Testing ten moments of five fermion modes

The c are fermion operators, and n = c†c. Does any state have these means?
  (a) ⟨n₁n₂⟩ = 0.4, ⟨n₂n₃⟩ = 0.18, ⟨n₂n₅⟩ = 0.52, ⟨n₄n₅⟩ = 0.38, ⟨n₂c†₁c₃⟩ = −0.24, ⟨n₂c†₁c₅⟩ = 0.04, ⟨n₂c†₃c₅⟩ = 0, ⟨n₅c†₂c₄⟩ = 0.06, ⟨c†₁c†₂c₅c₄⟩ = 0, ⟨c†₂c†₃c₅c₄⟩ = 0
  (b) ⟨n₁n₂⟩ = 0.25, ⟨n₂n₃⟩ = 0.2, ⟨n₂n₅⟩ = 0.2, ⟨n₄n₅⟩ = 0.2, ⟨n₂c†₁c₃⟩ = 0.1, ⟨n₂c†₁c₅⟩ = −0.1, ⟨n₂c†₃c₅⟩ = 0.2, ⟨n₅c†₂c₄⟩ = 0.2, ⟨c†₁c†₂c₅c₄⟩ = 0.1, ⟨c†₂c†₃c₅c₄⟩ = 0.2
  (c) ⟨n₁n₂⟩ = 0.05, ⟨n₂n₃⟩ = 0.3, ⟨n₂n₅⟩ = 0.15, ⟨n₄n₅⟩ = 0.65, ⟨n₂c†₁c₃⟩ = 0, ⟨n₂c†₁c₅⟩ = −0.05, ⟨n₂c†₃c₅⟩ = 0.1, ⟨n₅c†₂c₄⟩ = −0.05, ⟨c†₁c†₂c₅c₄⟩ = −0.15, ⟨c†₂c†₃c₅c₄⟩ = −0.3
  (d) ⟨n₁n₂⟩ = 0.36, ⟨n₂n₃⟩ = 0.22, ⟨n₂n₅⟩ = 0.02, ⟨n₄n₅⟩ = 0.1, ⟨n₂c†₁c₃⟩ = −0.26, ⟨n₂c†₁c₅⟩ = 0.06, ⟨n₂c†₃c₅⟩ = 0, ⟨n₅c†₂c₄⟩ = −0.02, ⟨c†₁c†₂c₅c₄⟩ = 0.06, ⟨c†₂c†₃c₅c₄⟩ = 0.12

(a) For A = x₁·c₂c₁ + x₂·c₃c₂ + x₃·c₅c₂ + x₄·c₅c₄ with real x, every state has ⟨A†A⟩ = xᵀMx ≥ 0 (the D condition). Here Mᵢⱼ is the real part of ⟨Oᵢ†Oⱼ⟩, for the operators O in A. The given means are real, so the adjoint of each operator has the same mean:
  M₁₁ = ⟨n₁n₂⟩; M₁₂ = −⟨n₂c†₁c₃⟩; M₁₃ = −⟨n₂c†₁c₅⟩; M₁₄ = ⟨c†₁c†₂c₅c₄⟩
  M₂₂ = ⟨n₂n₃⟩; M₂₃ = ⟨n₂c†₃c₅⟩; M₂₄ = ⟨c†₂c†₃c₅c₄⟩
  M₃₃ = ⟨n₂n₅⟩; M₃₄ = ⟨n₅c†₂c₄⟩
  M₄₄ = ⟨n₄n₅⟩
With the given numbers, M = [[0.4, 0.24, −0.04, 0], [0.24, 0.18, 0, 0], [−0.04, 0, 0.52, 0.06], [0, 0, 0.06, 0.38]]. No principal 2 × 2 minor is negative. Completing squares,
  50xᵀMx = (4x₁ + 3x₂)² + (2x₁ − x₃)² + (1/19)(3x₃ + 19x₄)² + (466/19)x₃².

No square has a negative coefficient, which proves nothing by itself. But the means are those of 2|11010⟩ + 4|11001⟩ + |10110⟩ − |10101⟩ + 3|10011⟩ + 3|01101⟩ + |01011⟩ + 3|00111⟩ (created in the order of the modes), of squared norm 50.

(b) With the given numbers, M = [[0.25, −0.1, 0.1, 0.1], [−0.1, 0.2, 0.2, 0.2], [0.1, 0.2, 0.2, 0.2], [0.1, 0.2, 0.2, 0.2]]. Completing squares,
  20xᵀMx = (−x₁ + 2x₂ + 2x₃ + 2x₄)² + 4(x₁ + x₃ + x₄)² − 4(x₃ + x₄)².

The squared forms are independent, so a negative coefficient makes xᵀMx negative for some x, and no state has these means. For example, A = c₂c₁ + c₃c₂ − c₅c₂ − c₅c₄ demands ⟨n₁n₂⟩ + ⟨n₂n₃⟩ + ⟨n₂n₅⟩ + ⟨n₄n₅⟩ − 2⟨n₂c†₁c₃⟩ + 2⟨n₂c†₁c₅⟩ − 2⟨n₂c†₃c₅⟩ + 2⟨n₅c†₂c₄⟩ − 2⟨c†₁c†₂c₅c₄⟩ − 2⟨c†₂c†₃c₅c₄⟩ ≥ 0, but 0.25 + 0.2 + 0.2 + 0.2 − 2·0.1 + 2·(−0.1) − 2·0.2 + 2·0.2 − 2·0.1 − 2·0.2 = −0.15.

(c) With the given numbers, M = [[0.05, 0, 0.05, −0.15], [0, 0.3, 0.1, −0.3], [0.05, 0.1, 0.15, −0.05], [−0.15, −0.3, −0.05, 0.65]]. Completing squares,
  20xᵀMx = (x₁ + x₃ − 3x₄)² + 2(x₂ + x₃ + x₄)² + 4(x₂ − 2x₄)² − 14x₄².

No state has these means: A = 2c₂c₁ + c₃c₂ − c₅c₂ + c₅c₄ demands 4⟨n₁n₂⟩ + ⟨n₂n₃⟩ + ⟨n₂n₅⟩ + ⟨n₄n₅⟩ − 4⟨n₂c†₁c₃⟩ + 4⟨n₂c†₁c₅⟩ − 2⟨n₂c†₃c₅⟩ − 2⟨n₅c†₂c₄⟩ + 4⟨c†₁c†₂c₅c₄⟩ + 2⟨c†₂c†₃c₅c₄⟩ ≥ 0, but 4·0.05 + 0.3 + 0.15 + 0.65 + 4·(−0.05) − 2·0.1 − 2·(−0.05) + 4·(−0.15) + 2·(−0.3) = −0.2.

(d) With the given numbers, M = [[0.36, 0.26, −0.06, 0.06], [0.26, 0.22, 0, 0.12], [−0.06, 0, 0.02, −0.02], [0.06, 0.12, −0.02, 0.1]]. Completing squares,
  50xᵀMx = (−3x₁ + x₃ − x₄)² + (3x₂ + 2x₄)² + (1/2)(13x₁ + 2x₂)² − (151/2)x₁².

No state has these means: A = c₂c₁ − c₃c₂ + c₅c₂ + c₅c₄ demands ⟨n₁n₂⟩ + ⟨n₂n₃⟩ + ⟨n₂n₅⟩ + ⟨n₄n₅⟩ + 2⟨n₂c†₁c₃⟩ − 2⟨n₂c†₁c₅⟩ − 2⟨n₂c†₃c₅⟩ + 2⟨n₅c†₂c₄⟩ + 2⟨c†₁c†₂c₅c₄⟩ − 2⟨c†₂c†₃c₅c₄⟩ ≥ 0, but 0.36 + 0.22 + 0.02 + 0.1 + 2·(−0.26) − 2·0.06 + 2·(−0.02) + 2·0.06 − 2·0.12 = −0.1.